Seven impenetrable particles of unequal masses

Point particles of masses 4, 3, 3, 4, 4, 3 and 4 keep that order in a hard box of length 1. H = −Σ(1/mᵢ)∂ᵢ², and ψ vanishes at every contact, so this is a billiard in a 7-simplex. Bound its ground energy E, in units of π².

Bounds are rounded outwards (lower ones down, upper ones up). Percentages come from the printed bounds.

Equal masses m are free fermions with E = 140/m, and adding mass lowers E, so 35 ≤ E ≤ 140/3.

Let s₀, …, s₇ be the gaps. Their product φ is positive, and its local energy Hφ/φ, whose minimum is a lower bound (Barta), is 1/(2s₀s₁) + 2/(3s₁s₂) + 2/(3s₂s₃) + 1/(2s₃s₄) + 1/(2s₄s₅) + 2/(3s₅s₆) + 1/(2s₆s₇). Apply AM–GM with the weights (8, 6, 7, 6, 6, 7, 8)/48. The resulting monomial is least at s = (8, 14, 13, 13, 12, 13, 15, 8)/96, so π²E ≥ 8×48³/(8¹⁶·12¹²·13³⁹·14¹⁴·15¹⁵·18⁶·21¹⁴·24¹²·32¹⁶)^(1/48), or E ≥ 24.29.

Dropping the kinetic energy of every (k + 1)-th particle turns it into a wall that may stand anywhere. A block between walls costs e/length², and by Hölder the blocks together cost at least (Σ∛e)³. Unequal blocks are triangles and tetrahedra, certified by finite elements. Their e and all cube roots are rounded down.

k | frozen particles | blocks' masses and e | cost
1 | 1, 3, 5, 7 | (3) 1/3; (4) 1/4; (3) 1/3 | (0.693 + 0.629 + 0.693)³ ≥ 8.181
1 | 2, 4, 6 | (4) 1/4; (3) 1/3; (4) 1/4; (4) 1/4 | (0.629 + 0.693 + 0.629 + 0.629)³ ≥ 17.17
2 | 1, 4, 7 | (3, 3) 5/3; (4, 3) 1.450 | (1.185 + 1.131)³ ≥ 12.42
2 | 2, 5 | (4) 1/4; (3, 4) 1.450; (3, 4) 1.450 | (0.629 + 1.131 + 1.131)³ ≥ 24.16
2 | 3, 6 | (4, 3) 1.450; (4, 4) 5/4; (4) 1/4 | (1.131 + 1.077 + 0.629)³ ≥ 22.83
3 | 1, 5 | (3, 3, 4) 4.237; (3, 4) 1.450 | (1.618 + 1.131)³ ≥ 20.77
3 | 2, 6 | (4) 1/4; (3, 4, 4) 3.888; (4) 1/4 | (0.629 + 1.572 + 0.629)³ ≥ 22.66
3 | 3, 7 | (4, 3) 1.450; (4, 4, 3) 3.888 | (1.131 + 1.572)³ ≥ 19.74
3 | 4 | (4, 3, 3) 4.237; (4, 3, 4) 3.835 | (1.618 + 1.565)³ ≥ 32.24

Each particle moves in k of its k + 1 rows, so E ≥ 8.181 + 17.17 ≥ 25.35, E ≥ (12.42 + 24.16 + 22.83)/2 ≥ 29.70 and E ≥ (20.77 + 22.66 + 19.74 + 32.24)/3 ≥ 31.80. From above, try Πsᵃ, with a power a for each gap.

gap | adjacent Σ1/m | a | Σ(1/m)/(2a − 1) | mean s
s₀ | 1/4 | 5/4 | 1/6 | 3.5/31 = 0.113
s₁ | 1/4 + 1/3 = 7/12 | 3/2 | 7/24 | 4/31 = 0.129
s₂ | 1/3 + 1/3 = 2/3 | 3/2 | 1/3 | 4/31 = 0.129
s₃ | 1/3 + 1/4 = 7/12 | 3/2 | 7/24 | 4/31 = 0.129
s₄ | 1/4 + 1/4 = 1/2 | 3/2 | 1/4 | 4/31 = 0.129
s₅ | 1/4 + 1/3 = 7/12 | 3/2 | 7/24 | 4/31 = 0.129
s₆ | 1/3 + 1/4 = 7/12 | 3/2 | 7/24 | 4/31 = 0.129
s₇ | 1/4 | 5/4 | 1/6 | 3.5/31 = 0.113

With Σ(2a + 1) = 31 and the fourth column's sum, Dirichlet's integral gives π²E ≤ 30×29×(25/12)/4. A polynomial factor improves on it:

degree | terms | E ≤ | excess over 35.00 | time
0 | 1 | 45.92 | 31% | 6 ms
1 | 8 | 45.25 | 29% | 7 ms
2 | 36 | 42.34 | 21% | 10 ms
3 | 120 | 41.57 | 19% | 30 ms

So 35.00 ≤ E ≤ 41.57, where the lower bound is the equal-mass one, which no later step beats. The last trial state has the mean gaps (0.101, 0.133, 0.139, 0.134, 0.128, 0.133, 0.132, 0.100).